Weighted cluster bounds for the spinless t–V model on the face-centred cubic lattice at n = 2/5

Spinless fermions move on an infinite three-dimensional lattice. The bond vectors, in the lattice basis, are (1,0,0), (0,1,0), (0,0,1), (1,0,−1), (1,−1,0), (0,1,−1). Each site has twelve bonds.

  H = Σ_bonds [−t T_ij + V n_i n_j],

with T_ij = c†_i c_j + h.c. and n_i = c†_i c_i. Here t = 1 and V = 2. There are n = 2/5 fermions per site, and e is the ground-state energy per site. How well do clusters of 2 to 14 sites bound e from below?

Bounds are rounded outwards (lower ones down, upper ones up), and a tiny safety margin can shift even round values. Unless stated otherwise, gaps and percentages come from the printed numbers.

Single bonds. First write H as a sum of two-site operators h.
  6 per cell: h = −T_12 + 2 n_1 n_2. With N = 0 to 2 fermions the lowest levels are 0, −1 and 2.
A bond holds N = 4/5 on average, and the cheapest mixture has N = 0 and 1, with weights 1/5 and 4/5, so e ≥ 6 × [1/5 × (0) + 4/5 × (−1)] = −4.8000.

Upper bounds come from trial states. Uncorrelated sites, filled at random, have energy 1.92. A Hartree–Fock state in a doubled cell (densities that differ by up to 0.36 on equivalent sites) gives e ≤ 0.3924. Separate rods holding 11/18 of the bonds, in matrix-product states of bond dimension 50, give e ≤ 0.6538. A gap is the distance from a lower bound to 0.3924, relative to the energy 1.92 − 0.3924 = 1.5276 gained over the uncorrelated sites.

Anderson's clusters. Averaging a ground state over the lattice's symmetries keeps its energy and gives equivalent terms equal means. So if a cluster operator h has the same total coefficient, for each type of term, as one cell of H − μ Σ n_i, then e − 0.4μ = ⟨h⟩, which is at least the lowest level λ of h over all sectors of particle number. Each bound has its own best μ, and a cluster's means refer to a mixture of the lowest states of h with the right density. The table gives the lower bound on e when each total is shared equally, and when the shares are optimized. Sites are named by position, so 100 is the site at (1,0,0).
row | sites | shape | bonds | largest sector | equal weights | optimized | gap | seconds
(a) | 000 001 010 | triangle | 3 | 3 | −2.8001 | −2.8001 | 209% | <0.1
(b) | 000 001 010 100 | complete graph | 6 | 6 | −1.2001 | −1.2001 | 104% | <0.1
(c) | 010 011 100 101 110 | four triangles | 8 | 10 | −1.6173 | −1.1542 | 101% | <0.1
(d) | 001 002 010 011 101 | five triangles | 8 | 10 | −2.0839 | −1.0962 | 97% | <0.1
(e) | 001 010 011 100 101 110 | eight triangles | 12 | 20 | −0.7414 | −0.7414 | 74% | <0.1
(f) | 011 012 021 101 110 111 | eight triangles | 11 | 20 | −1.4747 | −0.8076 | 79% | <0.1
(g) | 001 002 010 011 100 101 110 | eleven triangles | 15 | 35 | −1.0177 | −0.6556 | 69% | 0.1
(h) | 011 012 020 021 101 110 111 | ten triangles | 14 | 35 | −1.5211 | −0.7333 | 74% | 0.1
(i) | 002 003 011 012 101 102 110 111 | 14 triangles | 18 | 70 | −0.8513 | −0.6257 | 67% | 0.1
(j) | 010 011 012 020 021 101 110 111 | 13 triangles | 17 | 70 | −1.4509 | −0.6118 | 66% | 0.3
(k) | 000 001 002 010 011 020 100 101 110 | 17 triangles | 21 | 126 | −1.2131 | −0.5724 | 63% | 0.2
(l) | 011 012 021 101 102 110 111 112 201 | 16 triangles | 20 | 126 | −1.4345 | −0.5302 | 60% | 0.3
(m) | 001 002 010 011 012 100 101 102 110 111 | 20 triangles | 25 | 252 | −0.8632 | −0.4716 | 57% | 0.5
(n) | 011 012 021 101 102 110 111 112 120 201 | 18 triangles | 23 | 252 | −1.2779 | −0.4548 | 55% | 1
(o) | 001 002 010 011 012 020 021 100 101 102 110 111 | 27 triangles | 32 | 924 | −0.8416 | −0.3698 | 50% | 2
(p) | 011 012 021 101 102 110 111 112 120 121 201 210 | 26 triangles | 31 | 924 | −0.9890 | −0.2590 | 43% | 2
(q) | 011 012 020 021 101 102 110 111 112 120 121 201 210 211 | 36 triangles | 40 | 3432 | −0.8008 | −0.1596 | 36% | 5
With equal weights (c), (d), (f), (g), (h), (i), (j), (k), (l), (m), (n), (o), (p) and (q) each lose to some smaller cluster. Optimized, (g) with 7 sites beats every equal-weight row. At equal size, optimized (j) beats (i), (l) beats (k), (n) beats (m) and (p) beats (o) despite having fewer bonds.

Number the sites as listed, from 1. Row (c) has bonds 12 13 15 24 25 34 35 45. Its optimized weights, at μ = 9.28, round to
  h = −3.7(T_12 + T_13 + T_24 + T_34)/4 − 2.3(T_15 + T_25 + T_35 + T_45)/4 + 2.48(n_1 n_2 + n_1 n_3 + n_2 n_4 + n_3 n_4)/4 + 9.52(n_1 n_5 + n_2 n_5 + n_3 n_5 + n_4 n_5)/4 − 5.18(n_1 + n_2 + n_3 + n_4)/4 − 4.1 n_5.
With 0, 1, 2, … fermions the lowest levels are about 0.00, −4.868, −4.866, −4.867, −2.95, 2.72. The proved minimum gives e ≥ −4.8677 + 9.28 × 0.4 = −1.1557. A separate certificate, not shown, has less rounded coefficients, and its own minimum over all particle numbers gives −1.1542.

Row (d) has bonds 12 13 14 15 24 25 34 45. Its optimized weights, at μ = 9.69, round to
  h = −3.54(T_12 + T_15 + T_24 + T_45)/4 − 1.55(T_13 + T_34)/2 − 0.4 T_14 − 0.51 T_25 + 7.54(n_1 n_2 + n_1 n_5 + n_2 n_4 + n_4 n_5)/4 + 0.7(n_1 n_3 + n_3 n_4)/2 + 3.58 n_1 n_4 + 0.18 n_2 n_5 − 6.41(n_1 + n_4)/2 − 3.38(n_2 + n_5)/2 + 0.1 n_3.
The levels are about 0.00, −4.972, −4.976, −4.967, −2.95, 2.31. The proved minimum gives e ≥ −4.9762 + 9.69 × 0.4 = −1.1002. A separate certificate with less rounded coefficients gives −1.0962.

Row (f) has bonds 12 13 14 15 16 23 26 36 45 46 56. Its optimized weights, at μ = 10.72, round to
  h = −5.66(T_12 + T_13 + T_14 + T_15 + T_26 + T_36 + T_46 + T_56)/8 − 0.15 T_16 − 0.19(T_23 + T_45)/2 + 7.23(n_1 n_2 + n_1 n_3 + n_1 n_4 + n_1 n_5 + n_2 n_6 + n_3 n_6 + n_4 n_6 + n_5 n_6)/8 + 3.06 n_1 n_6 + 1.71(n_2 n_3 + n_4 n_5)/2 − 6.01(n_1 + n_6)/2 − 4.71(n_2 + n_3 + n_4 + n_5)/4.
The levels are about 0.00, −4.43, −5.094, −5.102, −5.01, −3.44, 1.28. The proved minimum gives e ≥ −5.1020 + 10.72 × 0.4 = −0.8140. A separate certificate with less rounded coefficients gives −0.8076.

Row (l) has bonds 12 13 14 16 17 23 25 27 28 37 45 46 47 49 57 58 59 67 78 79. In its certificate, at μ = 8.74, h is the sum over rows of the coefficient times the average of the operators.
operators | equal share | mean at equal shares (uncertified) | optimized coefficient, rounded
T_ij, total −6:
  T_12, T_14, T_25, T_45 | 1/5 | 0.22 | −1.28
  T_13, T_16, T_23, T_28, T_46, T_49, T_58, T_59 | 2/5 | 0.52 | −0.69
  T_17, T_27, T_47, T_57 | 1/5 | 0.22 | −2
  T_37, T_67, T_78, T_79 | 1/5 | 0.22 | −2.03
n_i n_j, total 12:
  n_1 n_2, n_1 n_4, n_2 n_5, n_4 n_5 | 1/5 | 0.04 | 1.25
  n_1 n_3, n_1 n_6, n_2 n_3, n_2 n_8, n_4 n_6, n_4 n_9, n_5 n_8, n_5 n_9 | 2/5 | 0.07 | 2.15
  n_1 n_7, n_2 n_7, n_4 n_7, n_5 n_7 | 1/5 | 0.01 | 5.13
  n_3 n_7, n_6 n_7, n_7 n_8, n_7 n_9 | 1/5 | 0.05 | 3.47
n_i, total −8.74:
  n_1, n_2, n_4, n_5 | 4/9 | 0.24 | −3.61
  n_3, n_6, n_8, n_9 | 4/9 | 0.64 | −1.97
  n_7 | 1/9 | 0.11 | −3.16
The levels are about 0.00, −3.93, −4.027, −4.027, −4.026, −4.023, −3.89, −3.57, −2.58, 3.26. The proved minimum gives e ≥ −4.0275 + 8.74 × 0.4 = −0.5315. A separate certificate with less rounded coefficients gives −0.5302. Equal weights let ⟨n_3⟩ exceed ⟨n_7⟩ by 0.53, and the optimum brings both to about 0.40.

Reweighting (l) gains 0.9043, or 49% of its gap at equal weights. By the unrounded bounds of separate runs, reweighting only n_i gives 65% of that gain, only T_ij gives 46% and only n_i n_j gives 16%. Reweighting all but n_i gives 65%, all but T_ij gives 81% and all but n_i n_j gives 92%.

The gap 0.9226 of (l) splits among the terms of H by the difference of their uncertified means:
term | coefficient per site | mean in the bound | in the best trial state | part of the gap
T_ij | −6 | 0.33109 | 0.21038 | 0.7243
n_i n_j | 12 | 0.12137 | 0.13789 | 0.1982
These approximate parts add up to 0.9225.

Result: −0.1596 ≤ e ≤ 0.3924, a gap of 36%. The lower bound comes from row (q), by a separate certificate that is not shown.